Seven quantum particles joined as a 4-clique with a tail of three: bounds from springs

Seven distinguishable particles of mass 1, except that number 5 has mass 10, move in the two-dimensional continuum at zero total momentum. They are bonded along 12, 13, 14, 23, 24, 34, 45, 56, 67, and H = Σpᵢ²/2mᵢ + Σ_bonds v(r), with ħ = 1. Bound the ground-state energy E for v = −1/√r and v = r³.

Bounds are rounded outwards (lower ones down, upper ones up), and the constants in their formulas in the safe direction; error margins can move even an exact value by one in its last digit. Percentages come from the printed numbers.

If the kinetic energy is at least Σap², with each p conjugate to its bond, then E is at least the sum of the lowest levels e(a) of ap² + v. The naive split divides each particle's 1/2m equally among its bonds. Any springs kr²/2 on the bonds give a split that wastes nothing: if their ground state has ⟨r²⟩ = D on a bond, then a = kD²/2 and p = Σₗ⟨rₗ·r⟩pₗ/⟨r²⟩ (optimized Hall–Post). In the tables D, a and e are rounded down in turn, and sums count each bond of a row. For k = 1 the normal modes' z = ω² solve (z − 4)²(5z⁴ − 41z³ + 92z² − 52z + 8) = 0, and are 0.260, 0.483, 2.65, 4, 4, 4.81, so Σω = ΣD ≈ 9.03.
bonds | naive a | D | a
12, 13, 23 | 1/6 + 1/6 = 1/3 | 0.999999 | 0.499999
14, 24, 34 | 1/6 + 1/8 = 7/24 | 0.965455 | 0.466051
45 | 1/8 + 1/40 = 3/20 | 0.831878 | 0.346010
56 | 1/40 + 1/4 = 11/40 | 0.951637 | 0.452806
67 | 1/4 + 1/2 = 3/4 | 1.345304 | 0.904921

For v = −1/√r, scaling gives e(a) ≥ −0.645655/a^(1/3). The best springs obey k ∝ 1/D^(5/4), solved by iteration (0.06 s) and rounded.
bond | naive e | e at k = 1 | tuned k | D | a | e
12 (×3) | −0.9312 | −0.8135 | 0.63 | 1.2475 | 0.4902 | −0.8189
14 (×3) | −0.9736 | −0.8328 | 0.68 | 1.1696 | 0.4651 | −0.8334
45 | −1.2152 | −0.9197 | 1 | 0.8613 | 0.3709 | −0.8987
56 | −0.9929 | −0.8409 | 0.64 | 1.2333 | 0.4867 | −0.8209
67 | −0.7107 | −0.6676 | 0.25 | 2.5993 | 0.8445 | −0.6831
Summing over bonds gives E ≥ −8.6332 (naive), −7.3671 (k = 1) and −7.3596 (tuned k). Parabolas α + 0.26 kr²/2 that touch v lie above it, so envelope theory gives Σα + Σω ≤ −8.9769 + 7.0446 × √0.26, and E ≤ −5.3848. A Gaussian with variances sD has ⟨H⟩ ≤ 1.7612/s − 8.7565/s^(1/4), so E ≤ −7.0612 at s = 0.748. Write it as exp(−ρ²/4s). Any function of this hyperradius ρ sees at most −0.58707∇² − 15.860/√ρ in 12 dimensions, the operator that reproduces those terms, so E ≤ −7.1182.
Thus −7.3596 ≤ E ≤ −7.1182. Relative to the best upper bound, the three splits fall short by 21%, 3.5% and 3.4%, and the envelope misses by 24%. Tuning the springs closes 3% of the gap left at k = 1.

For v = r³, scaling gives e(a) ≥ 2.18746 a^(3/5). The best springs obey k ∝ √D, solved by iteration (0.07 s) and rounded.
bond | naive e | e at k = 1 | tuned k | D | a | e
12 (×3) | 1.131 | 1.44318 | 0.89 | 1.062988 | 0.502824 | 1.44807
14 (×3) | 1.044 | 1.38356 | 0.87 | 1.033573 | 0.464698 | 1.38115
45 | 0.700 | 1.15715 | 0.82 | 0.913695 | 0.342283 | 1.14966
56 | 1.008 | 1.35983 | 0.87 | 1.014133 | 0.447382 | 1.35004
67 | 1.840 | 2.06018 | 1 | 1.350944 | 0.912524 | 2.07055
Summing over bonds gives E ≥ 10.073 (naive), 13.05738 (k = 1) and 13.05791 (tuned k). Parabolas α + 2.72 kr²/2 that touch v lie below it, so envelope theory gives Σα + Σω ≥ −2.348 + 8.518 × √2.72, and E ≥ 11.700. A Gaussian with variances sD has ⟨H⟩ ≤ 2.1296/s + 37.243 s^(3/2), so E ≤ 13.113 at s = 0.271. Functions of its hyperradius see at most −0.70987∇² + 0.84440 ρ³ in 12 dimensions, so E ≤ 13.097.
Thus 13.05791 ≤ E ≤ 13.097. Relative to the best upper bound, the three splits fall short by 23%, 0.30% and 0.30%, and the envelope misses by 11%. Tuning the springs closes 1% of the gap left at k = 1.